Moment hierarchy for the spin-1/2 Heisenberg model on the frustrated bilayer kagome lattice, J = (1, 1, 0.8)

Spins 1/2 sit on the infinite frustrated bilayer kagome lattice. Its 2D cell has six sites (A1 to A6), and A3(−1,1) is A3 shifted by (−1,1) cells. Each cell's 27 bonds form three symmetry classes:
class 1, J₁ = 1: A1–A3, A1–A3(−1,1), A1–A5, A1–A5(0,1), A2–A4, A2–A4(1,−1), A2–A6, A2–A6(1,0), A3–A5, A3–A5(1,0), A4–A6, A4–A6(0,1) (in a layer, making separate nets)
class 2, J₂ = 1: A1–A4, A2–A3, A5–A6 (rungs, making dimers)
class 3, J₃ = 0.8: A1–A2, A1–A2(−1,1), A1–A6, A1–A6(0,1), A2–A5, A2–A5(1,0), A3–A4, A3–A4(1,−1), A3–A6, A3–A6(1,0), A4–A5, A4–A5(0,1) (diagonals between the layers, making a connected net)
H = Σ J Sᵢ·Sⱼ counts each bond once, with ħ = 1. Bound the ground-state energy per site, e.

Bounds and proved ranges are rounded outwards (lower ends down, upper ends up), and a tiny safety margin can shift even round values. Gaps and percentages come from the printed numbers.

Let c₁, c₂, c₃ be the means of ⟨S·S⟩ over each class. Then e = 2c₁ + 0.5 c₂ + 1.6 c₃. Adding angular momenta shows 3c₁ ≥ −3/4 on a triangle (A1, A3, A5), c₁ + 2c₃ ≥ −3/4 on a triangle (A1, A2, A6) and 4c₁ + 2c₂ + 4c₃ ≥ −3/2 on a 5-site simplex (A1, A2, A4, A5, A6). Multiplying by 7/30, 0.3 and 0.25 and summing gives e ≥ −0.7750.

Any state bounds e from above. These repeat a unit along the given cell vectors, perhaps with commuting or disjoint gates on top, so that interval arithmetic can evaluate them on the infinite lattice.
optimized unit | repeated by | e ≤
six unentangled spins | (1,0) (0,1) | −0.325 + 10⁻⁶
six spins with 27 commuting gates exp(−iθSᶻSᶻ), one a bond, in local axes | (1,0) (0,1) | −0.4452
one 14-site and one 10-site cluster | (2,0) (0,2) | −0.4211
one 14-site and one 10-site cluster joined by five 4-site gates | (2,0) (0,2) | −0.4632

The matrix ⟨P†Q⟩ over any list of operators is positive semidefinite in every state. A ground state averaged over symmetries keeps its energy, so entries can be equated under translations and 24 point operations, and many vanish or coincide by spin symmetries and time reversal. Optimizing over the remaining entries, or moments, is a semidefinite program, whose dual certificate is verified in interval arithmetic. The list is centred on A1, with 1 included, and reach is the sum of an operator's sites' distances from the centre, in bonds. For example, with A1, A3, A4 as sites 0 to 2, the matrix's real part, summed over components, includes
P \ Q | S₀ | S₁ | S₂ | iS₀×S₁ | iS₀×S₂
S₀ | 3/4 | c₁ | c₂ | −c₁ | −c₂
S₁ | c₁ | 3/4 | c₃ | c₁ | 0
S₂ | c₂ | c₃ | 3/4 | 0 | c₂
iS₀×S₁ | −c₁ | c₁ | 0 | 3/8 − (1/2)c₁ | (1/2)c₃
iS₀×S₂ | −c₂ | 0 | c₂ | (1/2)c₃ | 3/8 − (1/2)c₂

rung | operators added (how many) | moments | e ≥ | relative gap to −0.4632 | uncertified c₁, c₂, c₃ | seconds
1 | Sᵢ to reach 1 (10) | 7 | −0.9751 | 111% | −0.38, 0.75, −0.38 | <0.1
2 | Sᵢ to reach 3 (54) | 41 | −0.9751 | 111% | −0.38, 0.75, −0.38 | <0.1
3 | Sᵢ·Sⱼ on bonds to reach 3 (61) | 159 | −0.6770 | 46% | −0.25, 0.24, −0.19 | <0.1
4 | Sᵢ×Sⱼ on bonds to reach 4 (85) | 492 | −0.6003 | 30% | −0.23, 0.23, −0.16 | 0.3
5 | rank-2 SᵢSⱼ on bonds to reach 3 (61) | 492 | −0.5998 | 29% | −0.23, 0.22, −0.16 | 0.4
6 | products of spins two steps apart to reach 2 (96) | 1021 | −0.5927 | 28% | −0.22, 0.23, −0.17 | 2
7 | three-spin products to reach 2 (144) | 1331 | −0.5700 | 23% | −0.21, 0.24, −0.17 | 5
8 | Sᵢ·Sⱼ on bonds to reach 7 (283); Sᵢ×Sⱼ on bonds to reach 6 (203); rank-2 SᵢSⱼ on bonds to reach 7 (283); products of spins two steps apart to reach 4 (456) | 6768 | −0.5565 | 20% | −0.20, 0.24, −0.17 | 200
Rank 2 is the symmetric traceless part of the tensor product, and pairs two steps apart get all three products. Three-spin products live on connected triples, as Sᵢ(Sⱼ·Sₖ) and Sᵢ·(Sⱼ×Sₖ). The levels of a bond require −c₂ ≥ −0.25, but rungs 1 and 2 have −0.75 and −0.75. Rung 3 has −0.24.

Starting from rung 7's −0.5700, each group of operators is either dropped or extended by one shell, and the extensions' gains were used to choose rung 8:
operators | e ≥ if dropped | next reach (how many) | moments | e ≥ if extended
Sᵢ | −0.5794 | 4 (90) | 1995 | −0.5699
Sᵢ·Sⱼ on bonds | −0.5703 | 4 (85) | 1464 | −0.5700
Sᵢ×Sⱼ on bonds | −0.5800 | 5 (149) | 1983 | −0.5584
rank-2 SᵢSⱼ on bonds | −0.5700 | 4 (85) | 1464 | −0.5700
products of spins two steps apart | −0.5745 | 3 (240) | 1979 | −0.5667
three-spin products | −0.5927 | not run | – | –
Dropping three-spin products costs most, 0.0227 or 21% of that rung's gap. Of the extensions that were run, that of Sᵢ×Sⱼ on bonds gains most, 0.0116 or 11% of that rung's gap. Adding Sᵢ·Sⱼ on bonds gained 0.2981 at first, but only 0.0003 of that is lost by dropping them now.

Rung 8 raises the −0.7750 worked out above to −0.5565, with a separate certificate that isn't printed. So −0.5565 ≤ e ≤ −0.4632, which is 0.1382 to 0.2315 below the unentangled state's −0.325. Diagonalizing 18 sites with periods (1,1) (1,−2) gives an uncertified −0.5367. Minimizing and maximizing a mean under rung 7 and e ≤ −0.4632 bounds it too.
symmetry-averaged mean | rung 8, uncertified | best trial state | proved range
c₁ | −0.202 | −0.174 | −0.240 to −0.020
c₂ | 0.238 | 0.209 | ≥ −0.464
c₃ | −0.169 | −0.137 | −0.279 to 0.094
S·S on A1–A3(−1,0) (2 steps) | 0.059 | not run | −0.190 to 0.247
S·S on A1–A1(0,1) (2 steps) | 0.058 | not run | −0.204 to 0.247
S·S on A1–A1(1,0) (3 steps) | −0.024 | not run | ≥ −0.499
S·S on A1–A4(1,0) (3 steps) | −0.031 | not run | not run
S·S on A1–A1(1,1) (4 steps) | −0.012 | not run | not run

At other values of J₃, rung 7 and a state with commuting gates, its repeating unit and angles chosen afresh for each row, give these bounds, beside the rung's uncertified means:
J₃ | e ≥ | e ≤ | relative gap | c₁ | c₂ | c₃ | S·S on A1–A3(−1,0)
0.2 | −0.5811 | −0.4656 | 25% | −0.20 | −0.47 | 0.12 | 0.05
0.4 | −0.5378 | −0.4213 | 28% | −0.21 | −0.41 | 0.10 | 0.05
0.6 | −0.5178 | −0.3973 | 30% | −0.22 | −0.08 | −0.03 | 0.04
1 | −0.6441 | −0.5039 | 28% | −0.19 | 0.25 | −0.19 | 0.07
1.2 | −0.7225 | −0.5696 | 27% | −0.18 | 0.24 | −0.20 | 0.07
1.6 | −0.9096 | −0.7109 | 28% | −0.05 | 0.10 | −0.27 | 0.09